Random isotopes in a harmonic stacked triangular lattice: the zero-point energy

Atoms of mass 1 on the infinite stacked triangular lattice (triangular layers directly above one another) have one displacement x each. A site has 6 in-plane bonds and 2 interlayer bonds. A bond costs ½K(x_i − x_j)², with K = 2 (in-plane) and 1 (interlayer). Independently, with probability 1/5, each atom has its mass multiplied by 2.
Bound the quantum ground-state energy per atom, e, with ħ = 1.

Bounds and ranges, including those in percent, are rounded outwards (lower ends down, upper ends up). Gaps and other percentages come from the printed bounds.

Let ξ = 1 or 1/2 be the factor on an atom's inverse mass, so that ξ_k = ⟨ξᵏ⟩ = 0.9, 0.85, 0.825, 13/16, 0.80625. With D the force-constant matrix in mass-weighted coordinates, e = ½ tr √D per atom. This is 1.828081 to 1.828125 if every ξ = 1, and 1.292648 to 1.292680 if every ξ = 1/2. It is jointly concave in the ξ's and, as a trace norm, jointly convex in their square roots. By Jensen's inequality, the uniform crystal with ξ = 0.9 gives e ≤ 1.73432, and that with ξ = 0.8862 ≤ ⟨√ξ⟩² gives e ≥ 1.72092. The latter is also the energy of two pure domains, up to rounding, and in that form e ≥ 4/5 × 1.828081 + 1/5 × 1.292648 ≥ 1.72099.

At most μ₀ = 1 mode per atom can have ω > 0. The moments μ_k = tr Dᵏ per atom are sums over closed walks on the atoms. Staying has the weight 14/m, and stepping along a bond −K/m. Using one atom j times brings a factor ξ_j:
μ₁ = 14ξ₁ = 12.6
μ₂ = 196ξ₂ + 26ξ₁² = 187.66
μ₃ = 2744ξ₃ + 1092ξ₁ξ₂ − 96ξ₁³ = 3029.196
μ₄ = 38416ξ₄ + 20384ξ₁ξ₃ + 10290ξ₂² − 4220ξ₁²ξ₂ + 480ξ₁⁴ = 51192.103
μ₅ = 537824ξ₅ + 356720ξ₁ξ₄ + 363580ξ₂ξ₃ − 53620ξ₁²ξ₃ − 55540ξ₁ξ₂² + 24960ξ₁³ξ₂ − 2880ξ₁⁵ = 891251.9778

Now 2e sums ω over the modes, and μ_k sums ω²ᵏ. By Hölder's inequality, e ≤ ½√(μ₀μ₁) ≤ 1.7749 and e ≥ ½√(μ₁³/μ₂) ≥ 1.6324. Polynomials that are nonnegative for ω ≥ 0 and have no odd power beyond ω, summed over the modes, do better:
(ω − 3)²(ω − 4)²(ω² + 14ω + 61) = ω⁶ − 62ω⁴ + 2245ω² − 8232ω + 8784 ≥ 0, so 16464e ≤ 8784μ₀ + 2245μ₁ − 62μ₂ + μ₃, or e ≤ 1.7290.
ω(ω − 3)²(ω − 4)²(61ω³ + 854ω² + 4309ω + 8232) = 61ω⁸ − 3194ω⁶ + 64621ω⁴ − 762480ω² + 1185408ω ≥ 0, so 2370816e ≥ 762480μ₁ − 64621μ₂ + 3194μ₃ − 61μ₄, or e ≥ 1.7011.

Such polynomials with n double roots need the moments up to μ_2n, and the best roots are Gauss nodes. The moments are exact, from an expansion in the fluctuations of ξ with the listed number of terms.
n | μ_2n/μ_(2n−1) | terms | e ≥ | e ≤ | gap/upper bound | seconds from n − 1 to n
2 | 16.9 | 812 | 1.7039 | 1.7271 | 1.3% | 0.006
3 | 17.8 | 8596 | 1.7161 | 1.7230 | 0.40% | 0.03
4 | 18.3 | 84988 | 1.71931 | 1.72199 | 0.16% | 0.3
5 | 18.7 | 813566 | 1.72043 | 1.72170 | 0.074% | 3
The moments haven't caught up with the lower bound from uniform crystals, and 1.72099 ≤ e ≤ 1.72170.

The random mixture lies at most 0.041% above two pure domains. At other probabilities, with n = 4 or the domains for the lower bound:
probability | μ₁ | μ₂ | e ≥ | e ≤ | excess over domains
0.1 | 13.3 | 204.765 | 1.77453 (domains) | 1.77531 | at most 0.044%
0.25 | 12.25 | 179.15625 | 1.69422 (domains) | 1.69531 | at most 0.065%
0.5 | 10.5 | 137.125 | 1.56036 (domains) | 1.56168 | at most 0.085%
0.75 | 8.75 | 95.90625 | 1.42650 (domains) | 1.42771 | at most 0.085%
0.9 | 7.7 | 71.565 | 1.34619 (domains) | 1.34709 | at most 0.067%